Two protons and two neutrons in the 0f7/2 shell with a schematic force: bounds on the lowest T = 0 level

Two protons and two neutrons occupy one j = 7/2 orbit, a finite basis of 16 states. In MeV,
H = −3 n₀ + 2 n₁ − 3 n₂ − 3 n₃ + 3 n₄ − 3 n₅ + 3 n₆ − 2 n₇,
where n_J counts the pairs of angular momentum J = 0, …, 7 (isospin 1 for even J, 0 for odd). Bound E, the lowest of the 30 levels with isospin T = 0 and any total spin I.

Bounds are rounded outwards (lower ones down, upper ones up). Gaps and percentages come from the printed numbers.

⟨H⟩ depends only on the mean n_J ≥ 0, so minimizing it under any conditions that every state obeys bounds E from below. There are 4·3/2 = 6 pairs, so E ≥ 6·(−3) = −18. Written as a sum over pairs, T² fixes Y = n₀ + n₂ + n₄ + n₆ at T(T + 1)/2 + 3·4·2/8 = 3. These sum rules still give −18.00, at n₀ = 3 and n₃ = 3.

The square of the rank-k multipole operator (k = 1, …, 7) can't be negative. Recoupled into pairs, it is G_k = 4 + 2 Σ R_k(J) n_J ≥ 0, with R_k(J) = −8(−1)^J{7/2 7/2 J; 7/2 7/2 k} (a 6j symbol). The isovector one (k ≥ 1) is G′_k = 12 + 2 (Σ_(J even) − 3 Σ_(J odd)) R_k(J) n_J ≥ 0. The SO(5) quasi-spin Casimir gives n₀ = [(4 − v)(18 − v)/4 + t(t + 1)]/8 at seniority v and reduced isospin t. State counting allows (v, t) = (0, 0), (2, 1) and (4, 0), with n₀ = 9/4, 5/4 and 0, so n₀ ≤ 9/4.

Of these 15 inequalities the minimum violates five. Each step imposes the violated one that raises the bound most. Only the closest runners-up are named.
1. G₁ = 4 − (126 n₀ + 118 n₁ + 102 n₂ + 78 n₃ + 46 n₄ + 6 n₅ − 42 n₆ − 98 n₇)/63 is −40/7 there. Imposing G₁ ≥ 0 gives E ≥ −17.31, at n₂ = 3, n₅ = 30/13 and n₇ = 9/13. In its place, G₅ (which was −2.1) would give no gain, G₇ (which was −0.73) would give no gain and G′₃ (which was −1.2) would give no gain.
Now all 15 hold. The linear program's multipliers give a certificate, in which no term after the first is negative in this sector. Using Σ n_J = 6,
H = −225/13 + (3/13) n₀ + (79/13) n₁ + (9/13) n₃ + (71/13) n₄ + (60/13) n₆ + (63/104) G₁ + (12/13) (Y − 3) ≥ −225/13.
Leaving out one group at a time, the linear program falls to −18.00 without the odd-rank G_k, and can spare seniority, the G′_k or the even-rank G_k.

Trial states in this sector bound E from above. The one of seniority 0, with n_J ≈ 2.25, 0.25, 0.14, 0.58, 0.25, 0.92, 0.36, 1.25, gives E ≤ −11.83. The best T = 0 vector in 72 determinants (10 ms), with n_J ≈ 0.16, 0.19, 2.43, 0.72, 0.26, 0.78, 0.15, 1.31, gives E ≤ −13.30. The best vector's excess of 4.01 MeV over −17.31 comes from the certificate's terms (multiplier times value in the unrounded state), led by (71/13)·0.261 for n₄ (36%), (79/13)·0.186 for n₁ (28%), (60/13)·0.148 for n₆ (17%), (9/13)·0.718 for n₃ (12%) and (63/104)·0.381 for G₁ (6%).

For O of the form a†a†a† (T1) or a†a†a (T2), the three-body terms of O†O + OO† ≥ 0 cancel, which leaves 37 matrix conditions on the n_J, of size ≤ 8. Step 1 violates four, above all T2 at rank 7/2 and isospin 1/2. That one implies −23 n₀ + 143 n₁ − 18 n₂ + 139 n₃ + 24 n₄ + 16 n₅ + 63 n₆ − 19 n₇ ≥ 0, where step 1 has −30, and this cut alone gives −17.10. With all 37, a minimum (uncertified) has n_J ≈ 0.00, 0.004, 2.99, 0.78, 0.00, 1.00, 0.01, 1.22.
conditions | E ≥ | gap | time
sum rules | −18.00 | 39% | <1 ms
linear program | −17.31 | 34% | <1 ms
+ T1 | −17.31 | 34% | 10 ms
+ T2 | −16.70 | 28% | 40 ms
Gaps to the upper bound are shares of the 11.94 MeV of binding below −1.36, the mean energy of all T = 0 states. So −16.70 ≤ E ≤ −13.30 MeV, with the lower bound from the T2 row, whose own certificate isn't printed.

Adding ⟨H⟩ ≤ −13.3 and extremizing each n_J encloses its mean in the true lowest state.
J | linear program | + T1, T2
0 | 0.00 to 2.17 | 0.00 to 1.84
1 | 0.00 to 0.66 | 0.00 to 0.66
2 | 0.28 to 3.00 | 0.63 to 3.00
3 | 0.00 to 1.85 | 0.00 to 1.71
4 | 0.00 to 0.74 | 0.00 to 0.73
5 | 0.00 to 3.00 | 0.00 to 2.94
6 | 0.00 to 0.79 | 0.00 to 0.79
7 | 0.00 to 2.30 | 0.00 to 2.04